A moment hierarchy for spins 5/2 on a pair of 7-rings joined by one bond

All 14 sites have spin s = 5/2. H = Σ J Sᵢ·Sⱼ over 15 bonds:
J = 1 on 1–2, 1–7, 1–8, 2–3, 3–4, 4–5, 5–6, 6–7, 8–9, 8–14, 9–10, 10–11, 11–12, 12–13, 13–14
It has 7.8×10¹⁰ states and 8 site symmetries. Enclose its ground-state energy E₀.

Bounds are rounded outwards (lower ones down, upper ones up). Gaps and percentages come from the printed bounds.

Luttinger–Tisza. As a matrix, J + diag(μ) ⪰ 0 for μ = 2.81 on {1,8} and 1.81 on {2…7,9…14}. Then H + ½Σ μSᵢ² is a sum of squares, and E₀ ≥ −½Σ μ s(s+1) = −½(2×2.81×8.75 + 12×1.81×8.75) ≥ −119.613. With s² instead, unentangled states have ⟨H⟩ ≥ −85.438.

Or split H into solvable pieces and their symmetry images, and add up the minima. S(A) sums the spins on the sites A:
  0.5 S₁·S(2,7,8) ≥ −0.5×(5/2)×(15/2 + 1) = −10.625; likewise S₈·S(1,9,14)
  0.5 S₂·S(1,3) ≥ −0.5×(5/2)×(5 + 1) = −7.5; likewise S₇·S(1,6), S₉·S(8,10) and S₁₄·S(8,13)
  0.5 S₃·S(2,4) ≥ −0.5×(5/2)×(5 + 1) = −7.5; likewise S₆·S(5,7), S₁₀·S(9,11) and S₁₃·S(12,14)
  0.5 S₄·S(3,5) ≥ −0.5×(5/2)×(5 + 1) = −7.5; likewise S₅·S(4,6), S₁₁·S(10,12) and S₁₂·S(11,13)
Pairs in several pieces get their full J: 2×0.5 = 1 on 1–2, 1–8, 2–3, 3–4, 4–5 (and pairs equivalent by symmetry). So E₀ ≥ −2×10.625 − 4×7.5 − 4×7.5 − 4×7.5 = −111.25. Luttinger–Tisza's optimum would make 0.5 S₁·S(2,7,8) ≈ −12.3, below its minimum.

Matrix-product states of spin 0 keeping 10, 30 and 100 multiplets (2 s) certify E₀ ≤ −99.488, −99.558 and −99.558. From below, minimize ⟨H⟩ over moments that obey ⟨O†O⟩ ≥ 0 for O in a growing span of operators, and two commutator conditions that any ground state meets. Quadratics are Sᵢ·Sⱼ, Sᵢ×Sⱼ and the symmetric traceless tensors SᵢᵃSⱼᵇ (also with i = j). Gaps are relative to the best trial energy, −99.558:
  the identity and the 14 spins, which is Luttinger–Tisza with the best μ (22 moments, <0.1 s): E₀ ≥ −119.119, gap 20%
  + quadratics on the 15 bonds (144 moments, <0.1 s): E₀ ≥ −102.188, gap 2.6%
  + quadratics on 33 pairs within distance 2 (346 moments, 0.1 s): E₀ ≥ −101.709, gap 2.2%
  + quadratics on all 91 pairs (704 moments, 0.8 s): E₀ ≥ −100.457, gap 0.90%
  + ⟨[H, Sᵢ·Sⱼ×Sₖ]⟩ = 0 (704 moments, 0.7 s): E₀ ≥ −100.430, gap 0.88%
  + ⟨[O†, [H, O]]⟩ ≥ 0 (704 moments, 3 s): E₀ ≥ −100.349, gap 0.79%
  + Sᵢ(Sⱼ·Sₖ) and Sᵢ·Sⱼ×Sₖ on connected sites (1323 moments, 3 s): E₀ ≥ −99.942, gap 0.39%
So −7.1388 ≤ E₀/14 ≤ −7.1112. Entanglement gains at least −85.438 + 99.558 = 14.12, and the enclosure's width, 0.384, is 2.7% of that.

The quadratics gain 18.662 in reaching −100.457. That bound falls to −101.921 (8% of the gain lost) without Sᵢ·Sⱼ, falls to −115.037 (78% of the gain lost) without Sᵢ×Sⱼ and falls to −100.463 (under 1% of the gain lost) without the tensors.

Uncertified mean ⟨Sᵢ·Sⱼ⟩ in the last relaxation (trial state in brackets), for 39 of the 91 pairs:
  distance 1: −6.38 (−6.23) on 4 pairs like 1–2, −6.50 (−6.55) on 1–8, −6.87 (−7.09) on 4 pairs like 2–3, −6.70 (−6.34) on 4 pairs like 3–4, −6.84 (−7.18) on 2 pairs like 4–5
  distance 2: 3.69 (3.81) on 4 pairs like 1–3, 4.93 (4.80) on 4 pairs like 1–9
  distance 3: −1.23 (−0.94) on 4 pairs like 1–4
  distance 4: 1.06 (0.80) on 4 pairs like 1–11
  distance 5: −0.94 (−0.68) on 8 pairs like 2–11
The pieces' gap of 12% arises as the trial state's unrounded correlations give 0.5 S₁·S(2,7,8) ≈ −9.5 against −10.625, 0.5 S₂·S(1,3) ≈ −6.66 against −7.5, 0.5 S₃·S(2,4) ≈ −6.71 against −7.5 and 0.5 S₄·S(3,5) ≈ −6.76 against −7.5.

With ⟨H⟩ at most the trial energy, quadratics and commutators certify that in any ground state ⟨Sᵢ·Sⱼ⟩, averaged over the 4 pairs like 1–2, is in [−6.78, −5.75], out of [−8.75, 6.25]. Likewise S(S+1) ≤ 6.5, so the total spin is at most 2.